Delsarte–Yudin and Cohn–Woo three-point bounds for 13 axes on ℝP³ with the Yukawa repulsion exp(−3r)/r

N = 13 undirected axes in ℝ⁴ act as classical particles. Two at an angle θ have the distance r = sin θ. (As unit quaternions they are orientations of a rigid body, and θ is half the rotation angle.) The energy E sums exp(−3r)/r over all 78 pairs, and E₀ is its minimum.

Bounds are rounded outwards (lower ones down, upper ones up). The percentages that pairs and triples leave or close come from the printed bounds, and shares of the slack are rounded so that they add up.

Write exp(−3r)/r as f(t), with t = cos²θ. The zonal polynomials of ℝP³ are P₁ = (4t − 1)/3, P₂ = (16t² − 12t + 1)/5, P₃ = (64t³ − 80t² + 24t − 1)/7, P₄ = (256t⁴ − 448t³ + 240t² − 40t + 1)/9, … By the addition theorem, each structure factor S_k = 1 + (2/13) Σ_pairs P_k(t) is a sum of squares. For h = Σ c_k P_k,
E = 84.5 c₀ − 6.5 h(1) + Σ_pairs (f − h) + 6.5 Σ_(k≥1) c_k S_k,
so E₀ ≥ 84.5 c₀ − 6.5 h(1) if h ≤ f and c₁, c₂, … ≥ 0.

Where should h touch f? The uniform moments are ⟨t^j⟩ = 1/4, 1/8, 5/64, … If S₁ to S_m vanished, a particle's 12 partners would have Σ t^j = 13⟨t^j⟩ − 1 = 9/4, 5/8, 1/64, … up to j = m. Rule m, the Gauss or Radau quadrature for these sums, puts w partners at each root t of a polynomial. As f's derivatives are nonnegative, its Hermite interpolant there is an h ≤ f. Each has c_k ≥ 0, and proves E₀ ≥ 6.5 Σ w f. The last column is the rule's own 1 + Σ w P_(m+1)(t), which no real configuration can make negative. All entries are calculated from the unrounded t and w.
m | polynomial | t (w) | f(t) | lower bound | S_(m+1)
1 | 16t − 3 | 3/16 (12) | 0.07425 | 5.791 | −0.65
2 | t(18t − 5) | 0 (3.9), 5/18 (8.1) | 0.04979, 0.09192 | 6.1018 | 1.4
At m = 3, 48t² + 24t − 7 has a root outside (0, 1). Rule 2 has S₄ = 1.7, S₅ = −0.21, S₆ = 1.7, S₇ = 1.0, S₈ = 0.67. Imposing S_k ≥ 0 up to k = 14 gives 6.1078.

For an explicit h of degree 2, round the nodes to 0, 0.3, 0.3 (doubled where h is tangent). Calculated unrounded and shown to 6 decimals, f's divided differences are
order 0: 0.049787, 0.097136, 0.097136
order 1: 0.15783, 0.243533
order 2: 0.285675
h = 0.049787 + 0.15783t + 0.285675t(t − 0.3)
= 0.049787 + 0.072127t + 0.285675t²
= 0.103528 + 0.214788 P₁ + 0.089274 P₂.
Here f − h = t(t − 0.3)² f⁽³⁾(ξ)/6 ≥ 0, h(1) = 0.40759 and E₀ ≥ 6.098.

Could real particles follow rule 2? Call its shells A, B. The polynomials ℓ_a = Σ ℓ_ak P_k that are 1 on shell a and 0 on the others are 0.1 − 2.7 P₁, 0.9 + 2.7 P₁. Sums of their products would be uniform averages, so a pair in shell c, at t, would carry 13 Σ ℓ_ak ℓ_bk P_k(t)/n_k − ℓ_a(1)δ_bc − ℓ_b(1)δ_ac triangles with the other sides a and b, where n_k = 1, 9 counts harmonics. The table uses the unrounded t and ℓ.
ab on c | Gram determinant (best signs) | count
AA on A | 1 | 1.82
AB on A | 0.722 | 1.08
BB on A | 0.444 | 7.02
AA on B | 0.722 | 0.52
AB on B | 0.444 | 3.38
BB on B | 0.459 | 3.72
The counts aren't all integers.

For three distinct particles x, y, z let u = x·y, v = x·z, p = y·z − uv and q = (1 − u²)(1 − v²). The zonal polynomials of the azimuths about x become Q₀ = 1, Q₁ = p, Q₂ = (3p² − q)/2, Q₃ = (5p³ − 3pq)/2, Q₄ = (35p⁴ − 30p²q + 3q²)/8, Q₅ = (63p⁵ − 70p³q + 15pq²)/8, … Averaged over triples, for i, j of the parity of k, M_k[i, j] = 11⟨u^i v^j Q_k⟩ + ⟨u^(i+j) (1 − u²)^k⟩ is positive semidefinite, by the same addition theorem, and the Gram determinant requires q ≥ p². A semidefinite program adds this up to total degree D, and interval arithmetic verifies its bound.
D | moments | nearest shells t (w) with w > 0.06, uncertified | lower bound | seconds
8 | 14 | 0.01 (4.2), 0.28 (7.8) | no gain | 0.3
12 | 33 | 0 (2.9), 0.06 (1.5), 0.28 (6.1), 0.33 (1.5) | 6.1155 | 0.3
16 | 63 | 2×10⁻⁵ (2.4), 0.05 (2), 0.17 (0.8), 0.3 (6.8) | 6.1188 | 0.97
20 | 107 | 0.0003 (3), 0.04 (0.5), 0.14 (2), 0.29 (5.1), 0.34 (1.5) | 6.1218 | 6.9
24 | 168 | 0.003 (3.3), 0.13 (1.7), 0.24 (2.3), 0.31 (4.7) | 6.1219 | 39

The best of 1000 numerical descents has, numerically, 4 kinds of site (6 + 3 + 3 + 1), with t from 5×10⁻⁷ to 0.392. Its verified energy gives 6.1219 ≤ E₀ ≤ 6.1568. Pairs alone leave 0.80% of the upper bound. Triples close 0% of that at D = 8, 15.7% at D = 12, 22.4% at D = 16, 28.6% at D = 20 and 28.8% at D = 24, leaving 0.57%.

At D = 16 the gain over pairs (uncertified) falls to 91% without q ≥ p², 24% without M₁, 3% without M₂, 39% without M₃, 93% without M₄ and 77% without M₅. It stays above 95% without M₀. These tests don't cover the other constraints. At D = 24, S₁ to S₆ are 0, 0.0018, 1.5, 1.5, 0.16, 1.4 in the relaxed optimum (where 0 means under 10⁻⁴) and 0.00026, 0.014, 1.6, 1.2, 0.57, 1.1 in the trial. On the trial, the certificate's slack comes from penalized triangles (33%), M₅ (24%), M₂ (21%), M₃ (9%), M₇ (6%) and smaller terms (7%). No pair's slack can exceed the gap, so interval bounds on it show that a ground state has every r ≥ 0.32.